Weighted Anderson clusters for a spin-½ Heisenberg strip with four sites, one square and four hexagons per cell

Each cell n ∈ ℤ has spins aₙ, bₙ, cₙ and dₙ of length ½ (ħ = 1), and

H = Σₙ [aₙ·bₙ + aₙ·dₙ + bₙ·cₙ + cₙ·dₙ + bₙ·aₙ₊₁ + dₙ·cₙ₊₁].

Bound the ground-state energy per cell, e, by sharing each coupling among its copies in a finite cluster, equally and then optimally.

Gaps and percentage ranges come from the printed, rounded bounds, and the ranges are rounded outwards (lower ends down, upper ends up).

If the translates of K add up to H, then e is at least K's lowest level. All bounds are verified and rounded outwards. On the consecutive sites d₁, a₂, b₂, c₂, d₂, a₃ (written d₁…a₃), equal shares give

K = a₂·b₂ + a₂·d₂ + b₂·c₂ + c₂·d₂ + b₂·a₃ + d₁·c₂.

The sectors of K begin at −2.667 for total spin 0 (5 multiplets), −2.253 for 1 (9), −0.907 for 2 (5) and 1.5 for 3 (1). The lowest is a root of 16λ⁴ + 64λ³ + 56λ² − 8λ − 15. So e ≥ −2.667.

On a₁…c₂, equal shares give

K = (1/2) (a₁·b₁ + a₂·b₂ + b₁·c₁ + b₂·c₂) + a₁·d₁ + c₁·d₁ + b₁·a₂ + d₁·c₂.

The sectors of K begin at −2.5103 for total spin ½ (14 multiplets), −2.012 for 3/2 (14), −0.604 for 5/2 (6) and 1.5 for 7/2 (1). So e ≥ −2.511.

The lowest multiplet has ⟨a₁·b₁⟩ = −0.307 and ⟨a₂·b₂⟩ = −0.356; ⟨b₁·c₁⟩ = −0.31 and ⟨b₂·c₂⟩ = −0.51. To first order, moving part of a positive coupling to a copy with a higher mean raises the level. Optimizing and rounding gives

K = a₁·b₁ + a₁·d₁ + b₁·c₁ + c₁·d₁ + b₁·a₂ + d₁·c₂.

The sectors of K begin at −2.4513 for total spin ½, −2.4513 for 3/2, −0.866 for 5/2 and 1.5 for 7/2. The lowest is a root of 16λ⁴ + 48λ³ + 8λ² − 36λ − 7. So e ≥ −2.452. These shares leave b₂ out altogether.

Matrix-product states of bond dimension χ give e ≤ −1.866 (χ = 2), −2.166 (χ = 4), −2.233 (χ = 8), −2.244 (χ = 16) and −2.246 (χ = 32 to 48). For 12 of the 29 clusters tried, picked by their results, the table has the lower bound with equal shares, that level's total spin, and the bound with optimized shares. A gap is the distance to −2.246 as a fraction of |e| ≈ 2.246.

cluster | spins | states | equal shares | total spin | gap | optimized | gap | time
d₁…a₃ | 6 | 64 | −2.667 | 0 | 19% | −2.667 | 19% | 0.01 s
a₁…c₂ | 7 | 128 | −2.511 | ½ | 12% | −2.452 | 9.2% | 0.03 s
b₁…a₃ | 8 | 256 | −2.615 | 0 | 16% | −2.440 | 8.6% | 0.06 s
a₁…a₃ | 9 | 512 | −2.427 | ½ | 8.1% | −2.373 | 5.7% | 0.08 s
d₁…a₄ | 10 | 1024 | −2.453 | 0 | 9.2% | −2.367 | 5.4% | 0.1 s
a₁…c₃ | 11 | 2048 | −2.402 | ½ | 6.9% | −2.319 | 3.3% | 0.2 s
a₁…d₃ | 12 | 4096 | −2.366 | 0 | 5.3% | −2.319 | 3.3% | 0.5 s
b₁…a₄ | 12 | 4096 | −2.450 | 0 | 9.1% | −2.318 | 3.2% | 0.4 s
c₁…b₄ | 12 | 4096 | −2.496 | 0 | 11% | −2.354 | 4.8% | 0.3 s
d₁…c₄ | 12 | 4096 | −2.450 | 0 | 9.1% | −2.318 | 3.2% | 0.4 s
a₁…a₄ | 13 | 8192 | −2.361 | ½ | 5.1% | −2.302 | 2.5% | 0.6 s
d₁…a₅ | 14 | 16384 | −2.382 | 0 | 6.1% | −2.301 | 2.4% | 4 s

So −2.301 ≤ e ≤ −2.246. The lower bound comes from the row d₁…a₅, whose shares are listed below. Optimized, a₁…c₃ already beats the −2.361 of 13 spins with equal shares. The cluster c₁…b₄, which cuts a₁·d₁, b₁·c₁, b₁·a₂, d₀·c₁ on the left and a₄·d₄, b₄·c₄, b₄·a₅, d₃·c₄ on the right, leaves an optimized gap of 0.108, which is 1.5 times the 0.072 of b₁…a₄, which cuts a₁·b₁, a₁·d₁, d₀·c₁ on the left and a₄·b₄, a₄·d₄, d₃·c₄ on the right.

On d₁…a₅, the rounded shares below, listed from left to right, prove e ≥ −2.301. At the optimum, some state of the lowest level gives all copies of a term one mean. The means are uncertified.

term | copies' means at equal shares | new shares | common mean at the optimum | trial state
aₙ·bₙ | −0.46, −0.38, −0.31 | 0.15, 0.63, 0.22 | −0.398 | −0.413
aₙ·dₙ | −0.46, −0.38, −0.46 | 0.16, 0.68, 0.16 | −0.404 | −0.413
bₙ·cₙ | −0.31, −0.38, −0.31 | 0.21, 0.58, 0.21 | −0.393 | −0.413
cₙ·dₙ | −0.31, −0.38, −0.46 | 0.22, 0.63, 0.15 | −0.398 | −0.413
bₙ·aₙ₊₁ | −0.36, −0.36, −0.57 | 0.48, 0.44, 0.08 | −0.353 | −0.297
dₙ·cₙ₊₁ | −0.57, −0.36, −0.36 | 0.08, 0.44, 0.48 | −0.353 | −0.297

The classical energy is −1.5, so fluctuations deepen it by 49.7 to 53.4%. Linear spin-wave theory gives −2.1855, above [−2.301, −2.246].

With coupling J on dₙ·cₙ₊₁, the cluster a₁…c₂ has these rounded best shares. The upper bounds use χ ≤ 16.

J | equal-share bound | shares of aₙ·bₙ | bₙ·cₙ | e ≥ | e ≤
0.25 | −2.324 | 1, 0 | 1, 0 | −2.228 | −2.108
0.5 | −2.367 | 1, 0 | 1, 0 | −2.278 | −2.138
1.5 | −2.724 | 0.9, 0.1 | 0.8, 0.2 | −2.696 | −2.447
2 | −2.990 | 0.8, 0.2 | 0.6, 0.4 | −2.975 | −2.714